Bose–Bose mixture on the rhombic chain at filling 1/2 + 1/2

Each site of the infinite rhombic chain (each hub A is linked to the next through two B sites in parallel) holds any number of bosons a and b, with n = n_a + n_b. An A site (1/3 of all) has 4 neighbours, and a B site has 2 neighbours.
H = −Σ_⟨ij⟩ K_ij + Σ u_i, with K_ij = a_i†a_j + b_i†b_j + h.c. and u = 8n_a(n_a − 1) + 16n_b(n_b − 1) + 32n_a n_b.
Bound e, the lowest energy per site at mean density ⟨n_a⟩ = 1/2 and ⟨n_b⟩ = 1/2.

Bounds and percentage ranges are rounded outwards (lower ends down, upper ends up). Gaps and other percentages come from the printed numbers.

Anderson's bound writes H as a sum of overlapping cluster Hamiltonians h, each at least its lowest level. A chemical potential handles the density: replacing u by v = u − 9.06n_a − 9.43n_b shifts e by −9.245. Each h conserves N = Σ n, so small N can be diagonalized (levels at or near the minimum are rounded down, to certified floors). For the tail of large N, h is bounded by a sum of one-site floors, since ±K_ij ≤ n_i + n_j, and minimizing over the composition gives u ≥ 8n² − 8n_a − 16n_b. Of the coefficients of n_a and n_b, the lower is used for n.
A bond, from A to B, has h = −K₁₂ + ¼v₁ + ½v₂. On |0, ab⟩, |b, a⟩, |a, b⟩, |ab, 0⟩ it is [6.755, −1, −1, 0; −1, −6.8875, 0, −1; −1, 0, −6.98, −1; 0, −1, −1, 3.3775]. For N = 0…6 the lowest levels, with their (N_a, N_b), are 0, −5.082 (0, 1), −7.4028 (0, 2), −6.603 (3, 0), −3.589 (4, 0), 1.986 (5, 0), 10.472 (6, 0). For whole n the floor is 2n² − 7.3575n ≥ 8n − 29.43 on A and 4n² − 13.715n ≥ 8n − 29.145 on B, so h ≥ 8N − 58.575, which is at least −2.575 from N = 7 on. So e ≥ 9.245 + 4/3 × (−7.4028) ≥ −0.626.

Trial states bound e from above. The best Gutzwiller product of one-site states that was found without phase separation has n = 1. On-site energy 0 and hopping 0 give e ≤ 0.000. Products of clusters of 2 and 1 sites, holding 1/4 of the bonds, give −0.071. Matrix-product states of bond dimension 2, 4, 8 and 12 give −0.092, −0.196, −0.215 and −0.217. Separating the species, each at density 1, in a matrix-product state, gives 1/2 × (−0.3498) + 1/2 × (−0.1684), or e ≤ −0.259.

In the table, a cluster's bonds first have equal weights within a class, each with its share of its ends. Then each u, n_a, n_b and bond gets its own weight. The chemical potential is optimized for every entry. Sectors up to the listed N are certified one by one, on symmetric states, which hold the lowest level by Perron–Frobenius. Gaps from the reweighted bounds to −0.259 are relative to T = 0.537, the size of the hopping energy in the phase-separated state.
clusters | sites | N ≤ | states in the largest sector | e ≥ (equal) | e ≥ (reweighted) | gap | seconds
bonds | 2 | 18 | 100 | −0.625 | −0.625 | 68% | 0.8
pairs of adjacent bonds | 3, 3 | 11 | 300 | −0.459 | −0.411 | 28% | 3
4-rings | 4 | 14 | 3800 | −0.353 | −0.353 | 18% | 3

At the optimum the 4-site cluster has N = 4. Thus −0.353 ≤ e ≤ −0.259, and the Gutzwiller bound is too high by 48% to 66% of T.

With the hopping scaled by s, using reweighted pairs of adjacent bonds:
s | e ≥ | Gutzwiller e ≤
1/4 | −0.024 | 0.000
1/2 | −0.099 | 0.000
3/4 | −0.227 | 0.000
5/4 | −0.647 | 0.000
3/2 | −0.932 | −0.021
2 | −1.629 | −0.317
As e is concave in s, the true hopping energy at s = 1 is at least (−0.932 + 0.259)/0.5 = −1.346 and at most (−0.259 + 0.099)/0.5 = −0.32.